H₅⁴⁺ as an irregular cluster: a lower bound from the local energy of a combination of Slater functions

An electron moves around these fixed nuclei, with positions (x, y, z) in bohr:
  1: charge 1 at (−2.5, −2.7, −0.6)
  2: charge 1 at (1.2, −0.4, −1.1)
  3: charge 1 at (3.5, −1.4, 1.1)
  4: charge 1 at (0.7, 3.2, −0.7)
  5: charge 1 at (−2.9, 1.3, 1.3)
E is the ground-state energy. In atomic units, without the constant repulsion between the nuclei, H = −∇²/2 + V, where V is the sum over the nuclei of −(charge)/(distance from the nucleus). Write Δ for ∇².
A variational calculation with many Gaussians gives E ≈ −1.5319 (computed). The task is to prove a lower bound without a basis set.

Terms that are alike share a coefficient, and are written as sums:
  Σ is over all the nuclei
  Σ_F is over nucleus 5
  Σ_K is over the pair (2, 3), 3.3 apart
  Σ_L is over the pair (2, 4), 3.7 apart
  Σ_M is over the pair (1, 2), 4.4 apart
  Σ_N is over the pair (1, 5), 4.4 apart
  Σ_O is over the pair (4, 5), 4.5 apart
  Σ_P is over the pair (2, 5), 5.0 apart
Inside a sum, a is the electron's distance from the first nucleus and b from the second. So |∇a| = 1 and Δa = 2/a, and c = ∇a·∇b is the cosine of the angle between the directions to the two nuclei. Also r² = x² + y² + z².

For a positive function P, which may have cusps but no kink across a surface, the local energy of φ = P is
  W = Hφ/φ = V − ΔP/(2P).
For any state ψ, integration by parts gives ⟨ψ|H − W|ψ⟩ = ∫|∇ψ − ψ∇φ/φ|²/2 ≥ 0, so E ≥ inf W (Barta's inequality). If P is a linear combination of fixed functions, W ≥ a given bound is one linear constraint on the coefficients for each point, so the best bound comes from linear programs, and needs no integrals. Only a few constraints are active. Adding a multiple of f to P changes W at the rate ((V − W)f − Δf/2)/P. The sum of these rates, weighted by the active constraints' Lagrange multipliers, is the rate at which the best bound starts to change, so it gives the coefficient's sign. The exception is an f that outgrows P far away, as a negative coefficient would then make P negative. Limits are for ε → 0⁺. Where W diverges, the constraint is that its leading coefficient is not negative, and the rates are those of that coefficient. The rates use the printed coefficients. Multipliers and optimized values are only computed. The multipliers add up to 1, apart from those where W diverges, and negligible ones are left out. “Proved” means that P > 0 and W ≥ the bound were verified for all configurations by interval arithmetic on boxes, with 1/r as a coordinate far away, and with each pole bounded through its coefficient. Proved bounds are rounded down, and the gaps and their percentages come from the bounds and E as printed.

Far away, W tends to −k²/2 if P falls off as exp(−kr), so the bound can only approach E if k ≤ √(−2E) ≈ 1.75. Start with equal orbitals on all the nuclei, P = Σ(exp(−1.6a)). At a nucleus, W has a pole with coefficient 1.6/P minus the charge. For one nucleus of each kind:
  nucleus 1: P ≈ 1.002, coefficient 0.597
  nucleus 2: P ≈ 1.009, coefficient 0.586
  nucleus 3: P ≈ 1.005, coefficient 0.592
  nucleus 4: P ≈ 1.004, coefficient 0.594
  nucleus 5: P ≈ 1.002, coefficient 0.597
No pole is negative, and E ≥ −2.27 is proved, which leaves a gap of 0.74 to the computed E. W is lowest at (−0.6, 0.8, 0.1), 2.5 from nucleus 2, which is constraint (1).

Each new term comes from a scan of simple ones, with exponents and constants sized from the variational calculation. Every candidate in turn is added, with all the coefficients roughly optimized, and is set aside if that fails or makes them very large. One of the rest is picked by how close its bound comes to the computed E, with a penalty for a long formula. The other candidates shown are sampled afterwards, favouring those that gain, but leaving out any that beat it or nearly tie. Pairs of the candidates shown are tried too, though some may be skipped. A pair is kept only if it looks clearly better than those tried that include the term picked and have no tiny coefficient. These tries are reported only when they are adopted.

Round 1. About 200 candidates are tried for a term βf, including these:
  f = Σ_K(b exp(−1.6a)), Δf = Σ_K((2/b − 3.2b/a + 2.56b − 3.2c) exp(−1.6a)). It outgrows P far away, so β ≥ 0.
  f = Σ_O(exp(−1.6b)/(5 + a)), Δf = Σ_O((−3.2/(b(5 + a)) + 2.56/(5 + a) − 2/(a(5 + a)²) + 3.2c/(5 + a)² + 2/(5 + a)³) exp(−1.6b)).
  f = Σ_P((a + b)² exp(−0.8a − 0.8b)), Δf = Σ_P((4(a + b)/a − 1.6(a + b)²/a + 4(a + b)/b − 1.6(a + b)²/b + 4(1 + c) − 6.4(1 + c)(a + b) + 1.28(1 + c)(a + b)²) exp(−0.8a − 0.8b)). It outgrows P far away, so β ≥ 0.
  f = Σ_M((a + b) exp(−0.8a − 0.8b)), Δf = Σ_M((2/a − 1.6(a + b)/a + 2/b − 1.6(a + b)/b − 3.2(1 + c) + 1.28(1 + c)(a + b)) exp(−0.8a − 0.8b)). It outgrows P far away, so β ≥ 0.
  f = Σ_P(ab exp(−0.8a − 0.8b)), Δf = Σ_P((2a/b + 2b/a − 1.6a(2 + c) − 1.6b(2 + c) + 2c + 1.28ab(1 + c)) exp(−0.8a − 0.8b)). It outgrows P far away, so β ≥ 0.
With all the coefficients optimized again:
  f | rate at (1) | best β | bound
  Σ_K(b exp(−1.6a)) | 0.49 | 0.10 | −2.23
  Σ_O(exp(−1.6b)/(5 + a)) | 0.0043 | 3.2 | −2.26
  Σ_P((a + b)² exp(−0.8a − 0.8b)) | 9.4 | 2.1 | −1.94
  Σ_M((a + b) exp(−0.8a − 0.8b)) | 0.49 | 9.6 | −2.07
  Σ_P(ab exp(−0.8a − 0.8b)) | 2.7 | 2.9 | −1.97
Keep Σ_P((a + b)² exp(−0.8a − 0.8b)), so that P = Σ(exp(−1.6a)) + β Σ_P((a + b)² exp(−0.8a − 0.8b)).
With β = 2, E ≥ −1.95 is proved, which leaves a gap of 0.42.

Round 2. About 200 candidates are tried for a term γf, including these:
  f = Σ_K((a − b) exp(−1.6a)), Δf = Σ_K((2/a − 2/b − 6.4 + 3.2b/a + 2.56a − 2.56b + 3.2c) exp(−1.6a)).
  f = Σ_K((a − b)² exp(−0.8a − 0.8b)), Δf = Σ_K((4(a − b)/a − 1.6(a − b)²/a − 4(a − b)/b − 1.6(a − b)²/b + 4(1 − c) + 1.28(1 + c)(a − b)²) exp(−0.8a − 0.8b)).
  f = Σ_P((a − b)² exp(−0.8a − 0.8b)), Δf = Σ_P((4(a − b)/a − 1.6(a − b)²/a − 4(a − b)/b − 1.6(a − b)²/b + 4(1 − c) + 1.28(1 + c)(a − b)²) exp(−0.8a − 0.8b)).
  f = Σ_F(exp(−1.6a)/(5 + a)), Δf = Σ_F((−3.2/(a(5 + a)) + 2.56/(5 + a) − 2/(a(5 + a)²) + 3.2/(5 + a)² + 2/(5 + a)³) exp(−1.6a)).
  f = Σ_N(exp(−1.5a − 1.5b)), Δf = Σ_N((−3/a − 3/b + 4.5 + 4.5c) exp(−1.5a − 1.5b)).
With all the coefficients optimized again:
  f | best γ | bound
  Σ_K((a − b) exp(−1.6a)) | 0.16 | −1.89
  Σ_K((a − b)² exp(−0.8a − 0.8b)) | −0.27 | −1.81
  Σ_P((a − b)² exp(−0.8a − 0.8b)) | −0.45 | −1.93
  Σ_F(exp(−1.6a)/(5 + a)) | no gain (meaning under about 1% of what is left to gain)
  Σ_N(exp(−1.5a − 1.5b)) | no gain
Keep Σ_K((a − b)² exp(−0.8a − 0.8b)), so that P = Σ(exp(−1.6a)) + β Σ_P((a + b)² exp(−0.8a − 0.8b)) + γ Σ_K((a − b)² exp(−0.8a − 0.8b)).
With γ = −0.3 and β = 0.7, E ≥ −1.82 is proved, which leaves a gap of 0.29.
At the optimum, the active constraints are:
  (1) (1.03, 2.03, −0.77), 1.2 from nucleus 4: multiplier 0.59
  (2) (2.59, −0.78, 1.12), 1.1 from nucleus 3: multiplier 0.41

Round 3. So far k = 1.6. Try other values in P = Σ(exp(−ka)) + β Σ_P((a + b)² exp(−0.5ka − 0.5kb)) + γ Σ_K((a − b)² exp(−0.5ka − 0.5kb)), optimizing the coefficients for each:
  k = 1.2: −1.757
  k = 1.4: −1.753
  k = 1.5: −1.773
  k = 1.6: −1.812
  k = 1.7: −1.889
Keep k = 1.4, so that P = Σ(exp(−1.4a)) + β Σ_P((a + b)² exp(−0.7a − 0.7b)) + γ Σ_K((a − b)² exp(−0.7a − 0.7b)).
With γ = −0.08 and β = 0.35, E ≥ −1.76 is proved, which leaves a gap of 0.23.

So far, P = Σ(exp(−1.4a)) + 0.35 Σ_P((a + b)² exp(−0.7a − 0.7b)) − 0.08 Σ_K((a − b)² exp(−0.7a − 0.7b))
gives E ≥ −1.76. The gap is 15% of the binding energy, −E.

The search went further. Those steps are left out, as each gained little or was not proved, but they did lead to a better bound. The best one proved is E ≥ −1.734, which leaves a gap of 0.20, and comes from
  P = Σ(exp(−1.4a)) + 0.2 Σ_P((a + b)² exp(−0.7a − 0.7b)) − 0.15 Σ_K((a − b)² exp(−0.7a − 0.7b)) + Σ_L(exp(−1.12a − 0.28b)).